Bounds on the spread of a 6a₁ hole in H₂NP

H₂NP is planar (yz), with N–P in that order along the twofold axis z. It has N–H = 1.02 Å, N–P = 1.65 Å and ∠HNP = 124°. Ĥ is the Coulomb Hamiltonian of 10 electrons (14 more are frozen) in 9 orbitals: 6a₁² 2b₂² 7a₁² 2b₁² 3b₂² of Hartree–Fock (RHF) in cc-pVDZ, and the 4 virtual combinations closest to the STO-3G space. Its rounded integrals define a finite-basis problem, not the continuum one. Energies are in eV, with totals counted from E(RHF) = −396.298 Eh. The Fock levels are 6a₁ −21.02 (45% on P), 2b₂ −18.77 (58% on N), 7a₁ −13.43 (73% on P), 2b₁ −12.53 (84% on N), 3b₂ −7.36 (96% on P), 3b₁ 4.02 (85% on P), 8a₁ 11.71 (49% on P), 9a₁ 16.52 and 4b₂ 16.64 (58% on H). Percentages are uncertified weights of orbitals on sets of like atoms and, below, of vectors in excitations i → a of the RHF determinant (only the largest are listed).

ψ is the lowest of 1408 ¹A₁ states (in C₂v). An electron is suddenly removed from 6a₁. Bound the probability F(t) that the ion is left less than t above ψ, from k Lanczos steps on the normalized hole state. Their diagonal and off-diagonal elements a_k and b_k are fixed by its first 2k energy moments (ψ comes from an untimed, verified diagonalization). Bounds are rounded outwards. Widths are taken from the printed bounds; other table entries, intermediate steps and diagnostics use unrounded values.

The 6a₁ spin orbital has occupation 0.9919, and its hole spreads over 2256 ²A₁ states with mean a₁ = 21.502, against Koopmans' 21.02. The variance, b₁² = 5.157², is 27% 6a₁ 2b₂ → 4b₂, 16% 7a₁ 2b₁ → 3b₁ and 11% 6a₁ 7a₁ → 9a₁. By Cantelli, F(14) ≤ 5.157²/(5.157² + 7.502²) < 0.322 and F(38) ≥ 16.498²/(5.157² + 16.498²) ≈ 0.910.

With a₂ = 42.462 and b₂ = 14.251, the orthonormal polynomials at t = 26 are p₁ = 4.498/5.157 = 0.8722 and p₂ = (−16.462×0.8722 − 5.157)/14.251 = −1.3694. So a line at 26 can hold at most 1/(1 + 0.8722² + 1.3694²) ≈ 0.276. It does so when the Lanczos matrix is extended to 3×3 with the diagonal element 26 − 14.251×0.8722/(−1.3694) ≈ 35.1, which gives the rounded weights 0.7091 at 19, 0.2750 at 26 and 0.0158 at 54. By the Chebyshev–Markov–Stieltjes inequalities, its weight below t, without and with that line, encloses the true one: F(26) is in [0.709, 0.985]. No gap is needed.

The chain goes on with (a, b) = (49.0, 22.4), (64.4, 24.7), …, and 32 steps take 170 ms. The table bounds F(t), and its last row the most that any cell of a fine partition of the energy axis can hold:
t | k = 1 | k = 2 | k = 4 | k = 8 | k = 16 | k = 32
14 | [0, 0.322] | [0, 0.105] | [0, 0.030] | [0, 0.006] | [0, 0.004] | [0, 0.002]
18 | [0, 0.685] | [0, 0.475] | [0, 0.349] | [0, 0.321] | [0.001, 0.283] | [0.016, 0.040]
20 | [0, 0.922] | [0, 0.915] | [0.007, 0.889] | [0.084, 0.802] | [0.207, 0.617] | [0.330, 0.380]
22 | [0.009, 1] | [0.183, 0.978] | [0.384, 0.948] | [0.442, 0.930] | [0.567, 0.910] | [0.678, 0.902]
24 | [0.189, 1] | [0.529, 0.982] | [0.633, 0.967] | [0.716, 0.948] | [0.834, 0.920] | [0.892, 0.908]
26 | [0.431, 1] | [0.709, 0.985] | [0.747, 0.978] | [0.822, 0.961] | [0.877, 0.933] | [0.902, 0.911]
30 | [0.730, 1] | [0.846, 0.990] | [0.862, 0.986] | [0.899, 0.978] | [0.910, 0.974] | [0.921, 0.971]
38 | [0.910, 1] | [0.922, 0.999] | [0.947, 0.993] | [0.961, 0.987] | [0.970, 0.981] | [0.973, 0.978]
any one line | ≤ 1 | ≤ 0.97 | ≤ 0.89 | ≤ 0.73 | ≤ 0.59 | ≤ 0.41

Diagonalization (uncertified) finds the main lines 0.31 at 18.35 (50% 7a₁ 2b₁ → 3b₁), 0.35 at 20.81 (50% 7a₁ 2b₁ → 3b₁), 0.12 at 21.88 (47% 7a₁ 2b₁ → 3b₁) and 0.075 at 22.34 (37% 2b₁ 3b₂² → 3b₁ 8a₁). The widest interval left, at t = 22, is 0.12 eV from the line at 21.88. At k = 32, the moments prove that no state of the ion holds half of the 6a₁ hole, so the orbital picture fails for it.

For each hole, the same bounds on F at a window's two ends bound the weight in it:
hole | occupation | a₁ | b₁ | k | heaviest Ritz line | window | weight in it
6a₁ | 0.992 | 21.50 | 5.16 | 32 | 0.316 at 18.33 | 16 to 20 | [0.328, 0.379]
2b₂ | 0.990 | 19.66 | 5.95 | 32 | 0.876 at 17.98 | 16 to 20 | [0.875, 0.877]
7a₁ | 0.986 | 13.81 | 4.75 | 32 | 0.943 at 12.84 | 11 to 15 | [0.943, 0.944]
2b₁ | 0.983 | 13.11 | 6.17 | 32 | 0.916 at 11.53 | 10 to 14 | [0.916, 0.917]
3b₂ | 0.996 | 7.23 | 3.06 | 32 | 0.958 at 6.69 | 5 to 9 | [0.957, 0.959]